Exactly solvable pieces for the mixed-spin (1, 2) Heisenberg model on a 1/4-depleted body-centred cubic lattice, J = (1, −2/3)

Spins 1 (A sites) and 2 (B sites) sit on an infinite body-centred cubic lattice with 1/4 of its sites removed. Its 3D cell has three sites (A1, A2, B), and A2(1,0,0) is A2 shifted by (1,0,0) cells. Each cell's eight bonds form two symmetry classes:
class 1, J₁ = 1: A1–A2, A1–A2(1,0,0), A1–A2(0,−1,0), A1–A2(1,−1,0) (making sheets)
class 2, J₂ = −2/3: A1–B(0,0,1), A1–B(1,0,1), A2–B, A2–B(1,0,0) (making one-dimensional strands)
H = Σ J Sᵢ·Sⱼ counts each bond once, with ħ = 1. Bound the ground-state energy per site, e.

Decimal bounds are rounded outwards (lower ones down, upper ones up). Gaps and percentages come from the printed numbers.

Let cₖ be the mean of ⟨S·S⟩ over class k. The classes have 4/3 and 4/3 bonds per site, so e = (4/3)c₁ − (8/9)c₂. An operator inequality on a small piece, averaged over its symmetry copies, constrains c₁ and c₂ in any state. Minimizing e under such constraints gives a lower bound. A piece's sites are numbered as listed, and a sum of spins shares its letter with its quantum number.

Single bonds allow −2 ≤ c₁ ≤ 1 for spins 1 and 1 and −3 ≤ c₂ ≤ 2 for spins 1 and 2, so e ≥ −40/9, with the optimum c = (−2, 2).

Stars.
(a) On the four-arm star {A1, A2, A2(1,0,0), A2(0,−1,0), A2(1,−1,0)}, K = S₂+S₃+S₄+S₅ and T = S₁+K give S₁·K = (1/2)T(T+1) − (1/2)K(K+1) − 1, with minimum −5 at (K, T) = (4, 3) (next −4 at (3, 2), then −3 at (2, 1)). Its four bonds of class 1 give 4c₁ ≥ −5, which the last optimum's −8 violates.
By c₂ ≤ 2 and (a), e = (8/9)(−c₂) + (1/3)(4c₁) ≥ −16/9 − 5/3 = −31/9, now at c = (−5/4, 2).

Complete multipartite pieces.
(b) On the square {A1, A1(1,0,0), A2(1,0,0), A2(1,−1,0)} (opposite corners first), K = S₁+S₂, L = S₃+S₄ and T = K+L give K·L = (1/2)T(T+1) − (1/2)L(L+1) − (1/2)K(K+1), with minimum −6 at (K, L, T) = (2, 2, 0) (next −5 at (2, 2, 1)). Its four bonds of class 1 give 4c₁ ≥ −6, which the last optimum's −5 satisfies.
They gain nothing, as c = (−5/4, 2) still satisfies all 4 inequalities kept for these pieces. The others aren't listed here.

Trial states give upper bounds.
Put A2 and B down and A1 up, reversing with each step along the third axis. Then 4 of 4 and 0 of 4 bonds are antiparallel, so c = (−1, 2) and e ≤ −28/9 < −3.1111.
On each antiparallel bond, with i up and j down, now apply exp(−2iθ SˣᵢSʸⱼ), and write s = sin θ, u = cos θ. These gates commute, and a partner of spin S shortens a site's mean spin by u^(2S). Summing 2S over a site's partners gives m = 8 (A1, A2) and 0 (B). With g = uᵐ⁻¹, a gated bond's ⟨S·S⟩ is multiplied by gᵢgⱼ + s(gᵢ + gⱼ), and any other's by u^(2S) for each partner that its ends don't share:
  c₁ = −u¹⁴ − 2su⁷
  c₂ = 2u⁸
At s = 0.08, c ≈ (−1.1125, 1.9493) and e ≤ −3.2160.

Each row keeps the pieces above it, except in the last column. Gaps run from the exact fractions above to the −3.2160 of the gated state, relative to its magnitude.
pieces added | inequalities kept for these pieces (the strongest for each left side) | e ≥ | gap | e ≥ from these and single bonds
single bonds | 4 | −4.4445 | 38% | −4.4445
stars | 6 | −3.4445 | 7.1% | −3.4445
complete multipartite pieces | 4 | −3.4445 | 7.1% | −3.7778
The last column also rests on:
  for complete multipartite pieces, e = (8/9)(−c₂) + (1/3)(4c₁) ≥ −16/9 − 2 = −34/9
Of the inequalities kept in all rows together, eight aren't printed above, as no bound in the table needs them.

So −3.4445 ≤ e ≤ −3.2160. The gated state leaves slack 0.0507 in c₂ ≤ 2 and 0.5500 in (a). Multiplied by 8/9 and 1/3, that is 20% and 80% of the gap of 0.2285. With e ≤ −3.2160, the inequalities above force −1.250 ≤ c₁ ≤ −1.078; c₂ ≥ 1.743. Separable pairs have c₁ ≥ −1, so there are entangled bonds in class 1.